Blume–Capel model on the star lattice, with J₁, J₂, h and D

The infinite star lattice has sites (0,−5), (−5,0), (5,0), (3,1), (1,3), (0,5), repeated with periods (4,4) and (−4,8), with metric R² = x² + xy + y². Each site has a spin S = 0 or ±1, and H = Σ J SᵢSⱼ + Σ D Sᵢ² − Σ h Sᵢ, counting each pair once, with couplings labelled by symmetry class.

class | R² | example | pairs per site
1 | 3 | (5,0) to (3,1) | 1
2 | 4 | (3,1) to (1,3) | 1/2

Bound the ground-state energy per site, E₀, for (J₁, J₂, h, D) = (3, 1, 1, 2), (20, −11, 37, 12), (5, 1, 7, 3) and (6, 4, 2, −1).

With spatial averages M = ⟨S⟩, Q = ⟨S²⟩ and C = ⟨SᵢSⱼ⟩, the energy per site is E = J₁C₁ + (1/2)J₂C₂ − hM + DQ. An inequality that holds in every state of a small cluster can be averaged over all the cluster's symmetry images. That makes it a linear constraint on these moments in any configuration, periodic or not. Below, a, b, c, … are the values on a cluster's sites, in order, and brackets give the classes of their pairs. Each step adds a constraint that the last optimum violates, and minimizes E again. The steps were picked from a wider search, with the final certificate known.

For (3, 1, 1, 2), E = −M + 2Q + 3C₁ + (1/2)C₂. Term by term, E ≥ −9/2 at the moments (M, Q, C₁, C₂) = (1, 0, −1, −1).
On the site a (3,1), the integer N = a has ⟨N⟩ = M and ⟨N²⟩ = Q, so N(N−1) ≥ 0 gives L₁ = −M + Q ≥ 0. It was −1 at the last optimum; now linear programming gives E ≥ −7/2 at (0, 0, −1, −1).
On (5,0), (3,1) [in class 1], (a+b)(a+b−1) ≥ 0 gives L₂ = −M + Q + C₁ ≥ 0. It was −1; now E ≥ −5/2 at (−1, 0, −1, −1).
On (3,1), (1,3) [in class 2], (a+b)(a+b+1) ≥ 0 gives L₃ = M + Q + C₂ ≥ 0. It was −2; now E ≥ −3/2 at (0, 1, −1, −1).
On the equilateral triangle a (4,−1), b (5,0), c (3,1) [all pairs in class 1], (a+b+c)(a+b+c−1) ≥ 0 gives L₄ = −M + Q + 2C₁ ≥ 0. It was −1; now E ≥ 0 at (1/2, 1/2, 0, −1).
The certificate is E = (1/2)L₃ + (3/2)L₄, in which no term is negative. From above, a search of periodic cells suggests S = −1 where x ≡ 3 mod 4; S = +1 for 1; otherwise S = 0 (6-site cell). Per cell SᵢSⱼ sums to −2 over 6 and −2 over 3 pairs, and the moments are (0, 2/3, −1/3, −2/3), so E₀ = 0.
Relative to the ordering energy (a uniformly random configuration’s energy minus this one’s), 4/3, the gap went 338%, 263%, 188%, 113%, 0, and dropping one constraint reopens it to 75% (L₃) or 113% (L₄).

For (20, −11, 37, 12), E = −37M + 12Q + 20C₁ − (11/2)C₂. With L₁ to L₄, E ≥ −61/2 at (1, 1, 0, 1).
On the sites of L₂, (a+b−1)(a+b−2) ≥ 0 gives L₅ = 1 − 3M + Q + C₁ ≥ 0. It was −1; now E ≥ −197/10 at (3/5, 1, −1/5, 1).
On the sites of L₂, −a − b + ab ≥ −1 in all 3² states, so L₆ = 1 − 2M + C₁ ≥ 0. It was −2/5; now E ≥ −18 at (1/2, 1/2, 0, 1).
On the sites of L₃, (a−b)(a−b−1) ≥ 0 gives L₇ = Q − C₂ ≥ 0. It was −1/2; now E ≥ −61/4 at (1/2, 1/2, 0, 1/2).
On the sites of L₄, (a+b+c−1)(a+b+c−2) ≥ 0 gives L₈ = 2 − 9M + 3Q + 6C₁ ≥ 0. It was −1; now E ≥ −41/3 at (2/3, 2/3, 1/3, 2/3).
The certificate is E + 41/3 = (7/4)L₁ + (21/2)L₆ + (11/2)L₇ + (19/12)L₈. Take S = 0 where y ≡ 0 mod 2; otherwise S = +1 (6-site cell). Per cell SᵢSⱼ sums to 2 over 6 and 2 over 3 pairs, which matches the optimum, so E₀ = −41/3.
Relative to the ordering energy, 8 + 41/3 = 65/3, the gap went 78%, 28%, 20%, 7.3%, 0, and dropping one constraint reopens it to 9.0% (L₆), 8.5% (L₇) or 7.3% (L₈). Dropping just L₁ costs nothing. For general couplings the multipliers are (J₂ + 2h + 2D − 4J₁)/4 on L₁, (2h − 2J₁ − J₂ − 2D)/2 on L₆, −J₂/2 on L₇ and (4J₁ + J₂ − 2h + 2D)/12 on L₈. Varying h alone, the proof holds for 67/2 ≤ h ≤ 93/2. Below 67/2 the structure is beaten by S = −1 where x ≡ 0 mod 2; otherwise S = +1 (6-site cell), with moments (1/3, 1, −1/3, 1). Above 93/2 it is beaten by S = +1 everywhere, with moments (1, 1, 1, 1).

For (5, 1, 7, 3), E = −7M + 3Q + 5C₁ + (1/2)C₂. With L₁ to L₈, E ≥ −5/3 at (1/2, 1/2, 1/6, −1).
On the sites of L₃, (a+b−1)(a+b−2) ≥ 0 gives L₉ = 1 − 3M + Q + C₂ ≥ 0. It was −1; now E ≥ −3/2 at (1/3, 1/3, 0, −1/3).
On the sites of L₃, (a+b)(a+b−1) ≥ 0 gives L₁₀ = −M + Q + C₂ ≥ 0. It was −1/3; now E ≥ −4/3 at (1/3, 1/3, 0, 0).
The certificate is E + 4/3 = (1/2)L₄ + (2/3)L₈ + (1/2)L₁₀. Take S = −1 where 2x + y ≡ 2 mod 6; S = 0 for 1; otherwise S = +1 (6-site cell). Per cell SᵢSⱼ sums to −1 over 6 and −1 over 3 pairs, and the moments are (1/3, 2/3, −1/6, −1/3), so E₀ = −4/3.
Relative to the ordering energy, 2 + 4/3 = 10/3, the gap went 10%, 5.0%, 0, and dropping one constraint reopens it to 10% (L₄), 20% (L₈) or 5.0% (L₁₀).

For (6, 4, 2, −1), E = −2M − Q + 6C₁ + 2C₂. With L₁ to L₁₀, E ≥ −6 at (0, 1, −1/2, −1).
On the sites of L₄, ab + ac + bc ≥ −1 in all 3³ states, so L₁₁ = 1 + 3C₁ ≥ 0. It was −1/2; now E ≥ −5 at (1/3, 1, −1/3, −2/3).
The certificate is E + 5 = 2L₁₀ + 2L₁₁ + 3(1 − Q). Take S = −1 where x + 2y ≡ 4, 5 mod 6; otherwise S = +1 (6-site cell). Per cell SᵢSⱼ sums to −2 over 6 and −3 over 3 pairs, and the moments are (0, 1, −1/3, −1), so E₀ = −5.
Relative to the ordering energy, −2/3 + 5 = 13/3, the gap went 23%, 0, and dropping one constraint reopens it to 15% (L₁₀) or 23% (L₁₁).

The searches whose results were kept took 0.2 s.